The Hartree–Fock weight in triplet KN, from energy moments

KN has a bond of 2.60 Å, with z pointing from K to N. Ĥ is the Coulomb Hamiltonian of 6 electrons (20 more are frozen) in 9 orbitals: 7σ² 8σ² 3π² of Hartree–Fock (ROHF) in def2-TZVP, and the 5 virtual combinations with the largest summed exchange integrals with them. Its rounded integrals define a finite-basis problem, not the continuum one. Energies are in mEh, with totals counted from E(ROHF) = −653.522 Eh. The spin-averaged Fock levels are 7σ −766 (92% on N), 8σ −238 (96% on N), 3π −12 (99% on N), 9σ 3173, 4π 3240 and 1δ 3328. Percentages are uncertified weights of orbitals on atoms and, below, of vectors in excitations i → a of the ROHF determinant (only the largest are listed).

ψ is the lowest of 852 ³A₂ states (in C₂v), with energy E₀. Bound w = |⟨Φ|ψ⟩|², for the ROHF determinant Φ, from its Lanczos coefficients a_k (diagonal) and b_k, which encode its energy moments, and a sharp floor under the second level. Bounds are rounded outwards. Widths are taken from the printed bounds; other table entries, intermediate steps and diagnostics use unrounded values.

As exceptions, (V/D)², the share of the variance and the share of the slack come from the printed numbers.

The second ³A₂ level (76% 8σ → 9σ), rounded down, is β = 2738. A verified Cholesky factorization of Ĥ − β plus a rank-one term proves that only ψ lies below it (this step needs the whole matrix, and is not timed below). So w is Φ's whole weight below 2738. These are the heaviest excitations in ψ, each with the norm V and mean energy D of its part of ĤΦ, and the first-order weight (V/D)² (all uncertified):
excitation | coupling V | energy D | (V/D)² | weight in ψ
7σ → 1δ | 195 | 3503 | 0.0031 | 0.0027
7σ 8σ → 3π 4π | 161 | 3524 | 0.0021 | 0.0018
7σ → 9σ | 119 | 3404 | 0.0012 | 0.0010
8σ 3π → 4π 1δ | 184 | 6098 | 0.00091 | 0.00078
8σ 3π → 9σ 4π | 174 | 6035 | 0.00083 | 0.00072

Their V² make up 66% of the variance, b₁² = 464.46². With a₁ = 0, Cantelli's inequality gives w ≥ 2738²/(2738² + 464.46²) ≈ 0.972. Next, a₂ = 5506.66, so the Ritz values are 2753.33 ∓ √(2753.33² + 464.46²) = −38.90 and 5545.56. As E₀ is below the first, averaging (Ĥ − 5545.56)² in Φ gives w ≤ (464.46² + 5545.56²)/5584.46² ≈ 0.9931 (Gauss). For the other side, the pivots of the Lanczos matrix minus β start from d₁ = −2738, with d₂ = 5506.66 − 2738 + 464.46²/2738 = 2847.4. Closing the chain with a* = β + b₂²/d₂ = 2738 + 1440.67²/2847.4 = 3466.9 makes β an eigenvalue, with the levels −43.5, 2738 and 6279.1 (Gauss–Radau) and the lowest eigenvector (1, −0.0937, 0.0384). No spectrum with these moments has less weight below β (Chebyshev–Markov–Stieltjes), so w ≥ 1/(1 + 0.0937² + 0.0384²) ≈ 0.9898.

Repeating this for 5 steps (2 ms to find a_k and b_k), the lowest levels also enclose E₀ (Lehmann, Ritz). The last column uses the uncertified w = 0.991197:
k | a_k | b_k | d_k | a* | E₀ ≥ | E₀ ≤ | w ≥ | w ≤ | width/(1 − w)
1 | 0 | 464 | −2738 | 2659 | −78.8 | 0 | 0.972 | 1 | 3.2
2 | 5507 | 1441 | 2847 | 3467 | −43.6 | −38.8 | 0.9898 | 0.9931 | 0.37
3 | 5508 | 2264 | 2041 | 5249 | −42.34 | −41.69 | 0.99080 | 0.99148 | 0.077
4 | 10411 | 2090 | 5161 | 3584 | −42.025 | −41.982 | 0.991156 | 0.991215 | 0.0067
5 | 10416 | 2986 | 6832 | 4043 | −41.9995 | −41.9956 | 0.9911930 | 0.9911990 | 0.00068

At k = 3, 58% of the slack is in the lower bound, whose spectrum puts 0.0035 at 2738. The true second level has 1.6×10⁻⁷, and the heaviest excited levels have 0.0048 at 3639 (45% 7σ → 1δ), 0.0011 at 6126 (48% 8σ 3π → 9σ 4π) and 0.00082 at 6292 (35% 8σ 3π → 4π 1δ), uncertified. Lowering β to 1348 or 514 would leave w ≥ 0.9892 or 0.981. Knowing E₀ = −42.00 would give Eckart's w ≥ 2738/2780.00 ≈ 0.984, and Gordon's w ≤ 1/(1 + (42.00/464.46)²) ≈ 0.992, and then [0.99087, 0.99124] at k = 2, [0.991141, 0.991199] at k = 3 and [0.9911935, 0.9911970] at k = 4.

Varying K–N, with new orbitals each time:
K–N | b₁ | a₂ | b₂ | β | w ≥ (Cantelli) | w at k = 2 | w later | heaviest excitation
2.30 Å | 461 | 5612 | 1420 | 2800 | 0.973 | [0.9905, 0.9934] | [0.9905, 0.9934] at k = 2 | 0.25% 7σ → 1δ
2.60 Å | 464 | 5507 | 1441 | 2738 | 0.972 | [0.9898, 0.9931] | [0.9898, 0.9931] at k = 2 | 0.27% 7σ → 1δ
3.00 Å | 460 | 5434 | 1452 | 2618 | 0.970 | [0.9894, 0.9930] | [0.9894, 0.9930] at k = 2 | 0.28% 7σ → 1δ
3.50 Å | 455 | 5401 | 1469 | 2522 | 0.968 | [0.9892, 0.9931] | [0.9892, 0.9931] at k = 2 | 0.29% 7σ → 1δ
4.20 Å | 452 | 5398 | 1486 | 2486 | 0.968 | [0.9892, 0.9932] | [0.9892, 0.9932] at k = 2 | 0.29% 7σ → 1δ